Bottom of the lowest band, from local energies, in a hexagonal lattice with space group P6

A particle in the infinite continuum has H = −∇² + V, where

V = −0.3 C₁ − 0.5 C₂ + 0.3 C₃ + 0.1 C₄
C₁ = cos x + cos y + cos(x − y)
C₂ = cos z
C₃ = [cos x + cos y + cos(x − y)] sin z
C₄ = cos(3x − y) + cos(2x − 3y) + cos(x + 2y)

The coordinates are the phases bᵢ·r of the cell's reciprocal basis, so ∇² = ∂x² + ∂x∂y + ∂y² + 1.5∂z², with energies in units of ħ²b₁²/2m. Reciprocal vectors G = (h, j, l) have integer entries, and |G|² = h² + hj + j² + 1.5l². Bound the least energy E₀, which is measured from V's mean.

Bounds are rounded outwards (lower ones down, upper ones up). Percentages come from the printed numbers.

Term by term V ≥ −(0.3×3 + 0.5×1 + 0.3×3 + 0.1×3) = −2.6, and subdividing the cell proves V ≥ v = −1.65. To improve on E₀ ≥ −1.65, write H = (∇ + ∇S)†·(∇ + ∇S) + ε, with S real and periodic. Here ε = V + ∇²S − |∇S|² is the local energy of exp(−S). The first term is nonnegative and annihilates exp(−S), so min ε ≤ E₀ ≤ max ε (Barta).

Build S from C₁, C₂, C₃ and C₄. Each symmetrized wave C below has −∇²C = tC, so its coefficient in ∇Cᵢ·∇Cⱼ is that in CᵢCⱼ times (tᵢ + tⱼ − t)/2.

wave | t | size at most
C₁ | 1 | 3
C₂ | 1.5 | 1
C₃ | 2.5 | 3
C₄ | 7 | 3
C₅ = sin z | 1.5 | 1
C₆ = [cos x + cos y + cos(x − y)] cos z | 2.5 | 3
C₇ = cos(2x − y) + cos(x − 2y) + cos(x + y) | 3 | 3
C₈ = cos 2x + cos 2y + cos(2x − 2y) | 4 | 3
C₉ = [cos(2x − y) + cos(x − 2y) + cos(x + y)] sin z | 4.5 | 3
C₁₀ = [cos 2x + cos 2y + cos(2x − 2y)] sin z | 5.5 | 3
C₁₁ = cos 2z | 6 | 1
C₁₂ = cos(3x − 2y) + cos(2x + y) + cos(x − 3y) | 7 | 3
C₁₃ = [cos x + cos y + cos(x − y)] cos 2z | 7 | 3
C₁₄ = [cos x + cos y + cos(x − y)] sin 2z | 7 | 3
C₁₅ = [cos(3x − y) + cos(2x − 3y) + cos(x + 2y)] cos z | 8.5 | 3
C₁₆ = [cos(3x − 2y) + cos(2x + y) + cos(x − 3y)] sin z | 8.5 | 3
C₁₇ = cos 3x + cos 3y + cos(3x − 3y) | 9 | 3
C₁₈ = [cos(2x − y) + cos(x − 2y) + cos(x + y)] cos 2z | 9 | 3
C₁₉ = [cos 2x + cos 2y + cos(2x − 2y)] cos 2z | 10 | 3
C₂₀ = [cos 3x + cos 3y + cos(3x − 3y)] sin z | 10.5 | 3
C₂₁ = cos(4x − 2y) + cos(2x − 4y) + cos(2x + 2y) | 12 | 3
C₂₂ = cos(4x − y) + cos(3x − 4y) + cos(x + 3y) | 13 | 3
C₂₃ = [cos(4x − 2y) + cos(2x − 4y) + cos(2x + 2y)] sin z | 13.5 | 3
C₂₄ = [cos(4x − y) + cos(3x − 4y) + cos(x + 3y)] sin z | 14.5 | 3
C₂₅ = cos(5x − 4y) + cos(4x + y) + cos(x − 5y) | 21 | 3
C₂₆ = cos(6x − 2y) + cos(4x − 6y) + cos(2x + 4y) | 28 | 3

C₁² = 3/2 + C₁ + C₇ + (1/2) C₈, so |∇C₁|² = 3/2 + (1/2) C₁ − (1/2) C₇ − (1/2) C₈
C₁C₂ = C₆, so ∇C₁·∇C₂ = 0
C₁C₃ = (3/2) C₅ + C₃ + C₉ + (1/2) C₁₀, so ∇C₁·∇C₃ = (3/2) C₅ + (1/2) C₃ − (1/2) C₉ − (1/2) C₁₀
C₁C₄ = (1/2) C₇ + (1/2) C₈ + (1/2) C₁₂ + (1/2) C₁₇ + (1/2) C₂₁ + (1/2) C₂₂, so ∇C₁·∇C₄ = (5/4) C₇ + C₈ + (1/4) C₁₂ − (1/4) C₁₇ − C₂₁ − (5/4) C₂₂
C₂² = 1/2 + (1/2) C₁₁, so |∇C₂|² = 3/4 − (3/4) C₁₁
C₂C₃ = (1/2) C₁₄, so ∇C₂·∇C₃ = −(3/4) C₁₄
C₂C₄ = C₁₅, so ∇C₂·∇C₄ = 0
C₃² = 3/4 + (1/2) C₁ + (1/2) C₇ + (1/4) C₈ − (3/4) C₁₁ − (1/2) C₁₃ − (1/2) C₁₈ − (1/4) C₁₉, so |∇C₃|² = 15/8 + C₁ + (1/2) C₇ + (1/8) C₈ + (3/8) C₁₁ + (1/2) C₁₃ + C₁₈ + (5/8) C₁₉
C₃C₄ = (1/2) C₉ + (1/2) C₁₀ + (1/2) C₁₆ + (1/2) C₂₀ + (1/2) C₂₃ + (1/2) C₂₄, so ∇C₃·∇C₄ = (5/4) C₉ + C₁₀ + (1/4) C₁₆ − (1/4) C₂₀ − C₂₃ − (5/4) C₂₄
C₄² = 3/2 + C₄ + C₂₅ + (1/2) C₂₆, so |∇C₄|² = 21/2 + (7/2) C₄ − (7/2) C₂₅ − (7/2) C₂₆

For S = s₁C₁ + s₂C₂ + s₃C₃ + s₄C₄, ε has mean −1.5 s₁² − 0.75 s₂² − 1.875 s₃² − 10.5 s₄², and its terms include C₁ times −0.3 − s₁ − 0.5 s₁² − s₃², C₂ times −0.5 − 1.5 s₂, C₃ times 0.3 − 2.5 s₃ − s₁s₃ and C₄ times 0.1 − 7 s₄ − 3.5 s₄².

The coefficients −0.3, −1/3, 0.12 and 1/70 would make ∇²S cancel V. Tuned for a term-by-term estimate, S = −0.098 C₁ − 0.32 C₂ + 0.12 C₃ + 0.014 C₄ gives
ε = −0.120264 − 0.221202 C₁ − 0.02 C₂ + 0.01176 C₃ + 0.001314 C₄ + 0.03528 C₅ + 0.001032 C₇ + 0.005746 C₈ − 0.01596 C₉ − 0.01512 C₁₀ + 0.0714 C₁₁ + 0.000686 C₁₂ − 0.0072 C₁₃ − 0.0576 C₁₄ − 0.00084 C₁₆ − 0.000686 C₁₇ − 0.0144 C₁₈ − 0.009 C₁₉ + 0.00084 C₂₀ − 0.002744 C₂₁ − 0.00343 C₂₂ + 0.00336 C₂₃ + 0.0042 C₂₄ + 0.000686 C₂₅ + 0.000686 C₂₆.
The waves add up to at most 1.2622 in size, so E₀ ≥ −1.383.

Tuned for the true minimum, S = −0.22 C₁ − 0.22 C₂ + 0.12 C₃ + 0.01 C₄ gives
ε = −0.13695 − 0.1186 C₁ − 0.17 C₂ + 0.0264 C₃ + 0.02965 C₄ + 0.0792 C₅ + 0.0225 C₇ + 0.0268 C₈ − 0.0294 C₉ − 0.0288 C₁₀ + 0.0309 C₁₁ + 0.0011 C₁₂ − 0.0072 C₁₃ − 0.0396 C₁₄ − 0.0006 C₁₆ − 0.0011 C₁₇ − 0.0144 C₁₈ − 0.009 C₁₉ + 0.0006 C₂₀ − 0.0044 C₂₁ − 0.0055 C₂₂ + 0.0024 C₂₃ + 0.003 C₂₄ + 0.00035 C₂₅ + 0.00035 C₂₆.
At (0, π/2, 3π/2), ε ≈ −0.551, and subdivision proves −0.580 ≤ ε ≤ 0.27 everywhere.

Since min ε is concave in S, it can be maximized numerically, and then proved by subdivision. The listed waves join S in order of their terms' sizes in the last ε above. The shortfall is measured from the upper end of −0.303993 ≤ E₀ ≤ −0.303992, which Ritz's method and a Schur complement give in 405 fully symmetric functions (the ground state is positive, so it has that symmetry).

waves in S | rounded coefficients of C₁, C₂, C₃, C₄ | E₀ ≥ | relative shortfall | time
C₁, C₂, C₃ and C₄ | −0.21, −0.22, 0.12, 0.010 | −0.578 | 90% | 0.2 s
+ C₉, C₁₄ | −0.23, −0.27, 0.14, 0.011 | −0.473 | 56% | 0.3 s
+ C₅, C₈, C₁₀ | −0.27, −0.27, 0.12, 0.010 | −0.424 | 39% | 0.7 s
+ C₇, C₁₁, C₁₃, C₁₈, C₁₉ | −0.32, −0.28, 0.11, 0.008 | −0.380 | 25% | 2.3 s
+ C₆, C₁₂, C₁₅, C₁₆, C₁₇, C₂₀, C₂₁, C₂₂, C₂₃, C₂₄, C₂₅, C₂₆ | −0.33, −0.28, 0.12, 0.009 | −0.348 | 14% | 1.2 s

Second-order perturbation theory gives −0.3²×(3/2)/1 − 0.5²×(1/2)/1.5 − 0.3²×(3/4)/2.5 − 0.1²×(3/2)/7 ≈ −0.2475, which is provably too high, by about 19% of |E₀|.

Scale V by λ, and compare the first row's bound and relative shortfall with those of the Schur complement on the 18 functions of least t, which lowers λV among the rest to a floor proved afresh for each λ. Barta's bounds use the unrounded coefficients.

λ | E₀ at most | floor of λV | rounded coefficients in S | Barta | Schur
0.25 | −0.016442732 | −0.412 | −0.076, −0.078, 0.034, 0.0032 | −0.0435 (165%) | −0.016442790 (0.00035%)
1 | −0.303992 | −1.65 | −0.21, −0.22, 0.12, 0.010 | −0.578 (90%) | −0.304060 (0.022%)
4 | −3.571 | −6.58 | −0.42, −0.52, 0.27, 0.037 | −4.15 (16%) | −3.604 (0.92%)
16 | −20.63 | −26.4 | −0.81, −1.1, 0.60, 0.11 | −21.34 (3.4%) | −23.9 (16%)

Barta's bound is the higher only at λ = 16.